Ground-state bootstrap of two capacitively coupled Josephson junctions

Superconducting islands 1 and 2 and the ground, 0, are joined by the junctions 1–2 and 2–0. A junction of the default area, 1, has capacitance C and Josephson energy 0.5, in units of e²/2C. A further capacitance C joins each of 1–0 and 2–0. H = 4nᵀc⁻¹n + V, where c is the capacitance matrix in units of C, nⱼ = −i ∂/∂φⱼ counts Cooper pairs, with no cut-off, and
  V = −0.5 cos φ₂ − 0.5 cos(φ₁ − φ₂).
Bound the ground energy E₀ on both sides.

Bounds, including derived ones, are rounded outwards (lower ones down, upper ones up). Gaps and growth factors come from the printed numbers, and keep two significant digits.

Here c = [2, −1; −1, 3], so the charging energy is 2.4n₁² + 1.6n₁n₂ + 1.6n₂². The ground state is invariant under (φ₁, φ₂) → (−φ₁, −φ₂). For an angle θ, write i[H, θ] = 2κm with [θ, m] = i, and V′ = i[m, V]. The stationarity of m sin tθ is the recursion 2κt⟨m cos tθ m⟩ = ⟨V′ sin tθ⟩ − ½κt³⟨cos tθ⟩. For instance, at t = 1:
  θ = φ₁ − φ₂: κ = 2.4, m = (2n₁ − n₂)/3, V′ = (−sin φ₂ + 3 sin(φ₁ − φ₂))/6
    ⟨m cos θ m⟩ = (15 + 5⟨cos φ₁⟩ − 72⟨cos(φ₁ − φ₂)⟩ − 5⟨cos(φ₁ − 2φ₂)⟩ − 15⟨cos(2φ₁ − 2φ₂)⟩)/288
  θ = φ₂: κ = 1.6, m = 0.5n₁ + n₂, V′ = 0.5 sin φ₂ − 0.25 sin(φ₁ − φ₂)
    ⟨m cos θ m⟩ = (10 + 5⟨cos φ₁⟩ − 32⟨cos φ₂⟩ − 10⟨cos 2φ₂⟩ − 5⟨cos(φ₁ − 2φ₂)⟩)/128

For a real periodic F, H is the local energy ε = (H exp F)/exp F plus a positive form in the operators ∂ⱼ − ∂ⱼF. Take
  F = 0.24 cos φ₂ + 0.17 cos(φ₁ − φ₂)
  ∂₁F = −0.17 sin(φ₁ − φ₂)
  ∂₂F = −0.24 sin φ₂ + 0.17 sin(φ₁ − φ₂)
  ε = −0.08076 − 0.03264 cos φ₁ − 0.116 cos φ₂ − 0.092 cos(φ₁ − φ₂) + 0.04608 cos 2φ₂ + 0.03264 cos(φ₁ − 2φ₂) + 0.03468 cos(2φ₁ − 2φ₂)
A sum of squares proves ε ≥ −0.28, so E₀ ≥ −0.28. With more harmonics,
  F = 0.02 cos φ₁ + 0.29 cos φ₂ + 0.2 cos(φ₁ − φ₂) − 0.01 cos 2φ₂ − 0.01 cos(φ₁ − 2φ₂)
  ε = −0.11636 + 0.00112 cos φ₁ − 0.02672 cos φ₂ + 0.00048 cos 2φ₁ + 0.00784 cos(φ₁ + φ₂) − 0.01768 cos(φ₁ − φ₂) + 0.00344 cos 2φ₂ + 0.0064 cos(2φ₁ − φ₂) − 0.00032 cos(φ₁ + 2φ₂) − 0.00928 cos(φ₁ − 2φ₂) − 0.00928 cos 3φ₂ + 0.04784 cos(2φ₁ − 2φ₂) − 0.01016 cos(φ₁ − 3φ₂) + 0.00032 cos 4φ₂ − 0.0064 cos(2φ₁ − 3φ₂) + 0.00048 cos(φ₁ − 4φ₂) + 0.00028 cos(2φ₁ − 4φ₂)
Now ε ≥ −0.21, so E₀ ≥ −0.21.

At level L, an operator O combines products of up to L of V's exponentials, and of up to L − 1 with one nⱼ. Every state has ⟨O†O⟩ ≥ 0, and the ground state is stationary and has ⟨O†[H, O]⟩ ≥ 0 too. The least and greatest ⟨H⟩ that they allow bound E₀, by exactly checked semidefinite duals. The gap is from the lower bound to the best trial energy, relative to the energy gained from V, −E₀ ≈ 0.127.

L | operators | lower, from ⟨O†O⟩ alone | lower | upper | gap | seconds
1 | 7 | −0.224 | −0.143 | none | 0.13 | 0.06
2 | 23 | −0.1288 | −0.126922 | 0.741 | 5.8×10⁻⁴ | 0.2
3 | 51 | −0.126876 | −0.126848593 | 0.491 | 1.9×10⁻⁷ | 1

Trial states give E₀ ≤ −0.079 (a product state) and E₀ ≤ −0.126848569 (all |nⱼ| ≤ 15). The bootstrap's upper bound can't pass about 0.32, the ground energy with n shifted by (0.5, 0), whose commutators are the same. With constraints left out at level 2:

restriction | lower | distance from the best trial energy grows by
no exponential multiplies an nⱼ | −0.1288 | ×27
only multiples of one term's angle | −0.12727 | ×5.7
⟨O†[H, O]⟩ ≥ 0 only at level 1, stationarity kept | −0.1285 | ×22
no product of two exponentials | −0.1303 | ×47
no new operator uses φ₂ | −0.1348 | ×110

The constraints bound other means too. The last two columns are uncertified.

mean of | certified at level 2, with ⟨H⟩ ≤ the trial energy | an optimum of ⟨O†O⟩ ≥ 0 at level 1 | product state
cos(φ₁ − φ₂) | [0.2019, 0.2059] | 0.34 | 0.019
cos φ₂ | [0.2896, 0.2952] | 0.43 | 0.30
n₁² | [0.02103, 0.02192] | 0.035 | 0.0020
n₁n₂ | [−0.02074, −0.01997] | −0.025 | 0 within 10⁻⁴
n₂² | [0.0630, 0.0650] | 0.075 | 0.048

O = −sin φ₂ − 0.1 sin(φ₁ − φ₂) has zero mean, ⟨O[H, O]⟩ ≤ 0.83 and ⟨O²⟩ ≥ 0.484, so E₁ − E₀ ≤ 1.715 (diagonalization gives 1.623). Second-order perturbation theory gives −0.13021, which is provably too low.